Sums of squares for a spin-½ chain with XZX, XZ and ZX terms

Each site n ∈ ℤ has a spin ½, with Pauli matrices Xₙ, Yₙ, Zₙ, and

H = Σₙ [XₙZₙ₊₁Xₙ₊₂ + XₙZₙ₊₁ + ZₙXₙ₊₁].

Bound the ground-state energy per site, e, by writing H as a constant plus squares.

Bounds are rounded outwards (lower ones down, upper ones up), but values after ≈ are rounded to the nearest. Gaps come from the printed numbers.

Term by term, e ≥ −3. Anticommuting terms do better, with a term shared among its translates where that helps: (0.5X₁Z₂ + 0.5X₂Z₃)² = 0.5 and (X₁Z₂X₃ + Z₃X₄)² = 2, so e ≥ −√0.5 − √2 ≥ −2.122.

A square A†A has a nonnegative mean, and a Pauli string's lies in [−1, 1]. Write ≃ for equality once summed over translates.
A = 6 − X₃ + 3X₁Z₂ + 2X₂Z₃ + 3X₂Z₃X₄ has A†A = 59 − 12X₃ + 12X₄ + 36X₁Z₂ + 24X₂Z₃ − 6X₁Z₂X₃ + 36X₂Z₃X₄ ≃ 59 + 60X₁Z₂ + 30X₁Z₂X₃.
B = 6 − X₂ + 2Z₂X₃ + 3Z₃X₄ + 3X₁Z₂X₃ has B†B = 59 + 12X₁ − 12X₂ + 24Z₂X₃ + 36Z₃X₄ + 36X₁Z₂X₃ − 6X₂Z₃X₄ ≃ 59 + 60Z₁X₂ + 30X₁Z₂X₃.
The summand of H is then ≃ (1/60) A†A + (1/60) B†B − 59/30, so e ≥ −59/30 ≈ −1.9667.

Matrix-product states of bond dimension χ give e ≤ −1.8938 (χ = 2) and −1.89485 (χ = 4 to 32). From its unrounded means, the best has ⟨A†A⟩ = 2.154 and ⟨B†B⟩ = 2.154. With their weights these contribute 0.0359 + 0.0359 = 0.0718, which up to rounding is its excess over −59/30. The best product state found has −1.50000, which puts the correlation energy at about 0.39485. Gaps to −1.89485 below are fractions of that.

A semidefinite program finds the best squares built from all strings, of limited length, in a window of sites, with leftover terms of H bounded by their size:

most factors | most sites spanned | window | strings | e ≥ | gap | time
1 | 1 | 4 | 13 | −3 | 280% | 0.01 s
1 | 1 | 12 | 37 | −3 | 280% | 0.02 s
2 | 2 | 4 | 40 | −1.917 | 5.6% | 0.03 s
2 | 2 | 10 | 112 | −1.9040 | 2.3% | 0.3 s
2 | 3 | 6 | 100 | −1.89582 | 0.25% | 0.3 s
3 | 3 | 4 | 112 | −1.906 | 2.8% | 0.2 s
3 | 3 | 6 | 208 | −1.89574 | 0.23% | 2 s
2 | 3 | 10 | 184 | −1.89513 | 0.071% | 2 s

So −1.89513 ≤ e ≤ −1.89485. The lower bound comes from the row (2, 3, 10), by a separate certificate that is not printed. The row (2, 3, 6) falls from −1.89582 to −1.8963 when the squares may not use Xₙ anywhere, −1.8962 without XₙXₙ₊₂, −1.8962 without Zₙ, −1.8961 without YₙXₙ₊₁, −1.8961 without XₙYₙ₊₁, −1.8960 without ZₙXₙ₊₁, −1.8960 without XₙZₙ₊₁ and −1.89586 without XₙXₙ₊₁. Other strings, which it uses no more than these, were not tested.

uncertified mean | best row's optimum | trial state
XₙZₙ₊₁Xₙ₊₂ | −0.725 | −0.726
XₙZₙ₊₁ | −0.585 | −0.585
ZₙXₙ₊₁ | −0.585 | −0.585